Local-energy lower bounds in the singlet M = 0⁻ sector of charges −1, −1, +5/4 with masses 1, 1, ∞ in a plane

Particles 1, 2 and 3 have charges −1, −1, +5/4 and masses 1, 1, ∞, and move in a continuous plane, with 1/r potentials. The first two are identical, with spin ½. With ħ = 1,
H = p₁²/2 + p₂²/2 − 1.25/r₁ − 1.25/r₂ + 1/r₁₂,
where r₁ and r₂ are measured from particle 3.
The singlet M = 0⁻ sector has angular momentum 0, odd parity under reflection and symmetry in the positions of 1 and 2. It has no s orbitals, so its continuum starts at E∞ = −0.34722222…, the 2p energy of the pair (1, 3). Bound the bottom E₁ of its spectrum from below without knowing any higher level, with gaps relative to the binding energy B = E∞ − E₁.

Bounds and the final range are rounded outwards (lower ends down, upper ends up). Gaps come from the printed numbers.

Barta's inequality. Every function of the sector is A times a function of r₁, r₂, r₁₂, with A = x₁y₂ − y₁x₂. Exchange symmetry forces a node on r₁ = r₂. Take φ = N exp(−S) with N = A(r₂² − r₁²), which needn't be normalizable. Writing ψ = φf gives ⟨H⟩ = ∫ |φ|² Σᵢ|∇ᵢf|²/(2mᵢ) + ⟨Hφ/φ⟩, so E₁ is at least the infimum of the local energy Hφ/φ = V + Σᵢ(ΔᵢS − |∇ᵢS|² + 2∇ᵢS·∇ᵢN/N)/(2mᵢ), as the kinetic energy annihilates N. The poles of the potential V cancel if S's slope in each distance is exactly that pair's reduced mass times its attraction, divided by ½ (in a plane) plus the order of N's zero where that pair meets, here 1 × 1.25/1.5 and −0.5 × 1/2.5. That gives S₀ = (5/6)r₁ + (5/6)r₂ − 0.2r₁₂ and, with θᵢ the angle at particle i,
Hφ/φ = −661/900 + (1/6) cos θ₁ + (1/6) cos θ₂ + (5/3)/(r₁ + r₂),
whose last term is positive and vanishes far out. The rest is least on a straight line, since a stationary triangle would need all three cosines' coefficients to share a strict sign. With particle 1, 2 or 3 in the middle it is −661/900, −661/900 or −361/900, so E₁ ≥ −661/900. Dropping the repulsion gives −17/36, which is better. From above, 142 Hylleraas terms give E₁ ≤ −0.357872, which sets the scale B ≈ 0.01065.

Cubic corrections. Take S = S₀ + P/(ℓ² + r₁² + r₂²) with ℓ = 9, where the cubic P leaves those slopes unchanged wherever two particles meet. Hφ/φ is concave in P, so the best P solves a convex problem. Its terms were dropped one at a time, always the one least missed on a sample of triangles. The table admits them in the reverse order, and gives the best bound so far:
term added | E₁ ≥ | gap/B
(r₁ + r₂)(r₁r₂ − r₁₂²) | −0.651 | 28
(r₁³ + r₂³) | −0.486 | 12
r₁₂² | −0.471 | 11
r₁₂³ | −0.4371 | 7.4
[r₁r₂(r₁ + r₂ − r₁₂) + r₁₂(r₁² + r₂²)/2] | −0.4337 | 7.1
(r₁² + r₂²) | −0.4319 | 7.0
With all the terms, ℓ = 2 gives −0.4567, ℓ = 4 gives −0.4468, ℓ = 20 gives −0.4378 and ℓ = 50 gives −0.468.

Certificates. Clearing denominators turns Hφ/φ − E into a polynomial of degree 12, and its Bernstein coefficients are checked to be nonnegative on boxes of size and shape that cover all triangles, however large. With P's coefficients rounded, which can cost a little,
P = −0.29(r₁³ + r₂³) − 0.079(r₁ + r₂)(r₁r₂ − r₁₂²) proves E₁ ≥ −0.487;
P = 0.612r₁₂² − 0.499(r₁³ + r₂³) − 0.0553r₁₂³ − 0.146(r₁ + r₂)(r₁r₂ − r₁₂²) proves E₁ ≥ −0.4371. On a few triangles, the local energy of S₀ compares as follows with that for the last P, whose three parts use the unrounded slopes:
r₁, r₂, r₁₂ | Hφ/φ for S₀ | S's three slopes | V | terms linear in S | quadratic term | Hφ/φ
3, 6, 6 | −0.362 | 0.718, 0.461, −0.0640 | −0.4583 | 0.4185 | −0.3308 | −0.3706
3, 15, 12 | −0.642 | 0.799, 0.222, −0.0290 | −0.417 | 0.407 | −0.361 | −0.371
3, 15, 18 | −0.309 | 0.861, 0.197, −3.54e-4 | −0.4444 | 0.4537 | −0.3894 | −0.3801
6, 30, 30 | −0.508 | 0.853, 0.204, −6.19e-4 | −0.217 | 0.225 | −0.385 | −0.377
9, 12, 15 | −0.422 | 0.549, 0.329, 0.0386 | −0.1764 | 0.0817 | −0.2292 | −0.3239
12, 15, 3 | −0.673 | 0.549, 0.401, −0.143 | 0.146 | −0.149 | −0.272 | −0.275

What holds the cubic bound down at ℓ = 9. The dual optimum (uncertified) is a distribution over the triangles where Hφ/φ is least, here with r₁ ≤ r₂. Each row merges nearby triangles and shows the heaviest:
weight | r₁, r₂, r₁₂
39% | infinitely large, as ≈ 0 : 1.00 : 1.00 (flat)
34% | 61, 227, 278
14% | 6.0, 6.0, 11.9
13% | 1.14, 7.28, 6.14 (flat)
< 1% | all others

Higher degrees. Take S = S₀ + P/(ℓ² + r₁² + r₂²)ⁿ, with P of degree 2n + 1 and ℓ from a coarse scan:
n | coefficients | ℓ | E₁ ≥ | gap/B | seconds
1 | 6 | 9 | −0.4319 | 7.0 | 0.7
2 | 23 | 20 | −0.36358 | 0.54 | 4
3 | 55 | 10 | −0.358798 | 0.087 | 20
4 | 106 | 9 | −0.358033 | 0.015 | 100
So −0.358033 ≤ E₁ ≤ −0.357872. The binding energy lies between 0.010649 and 0.010811.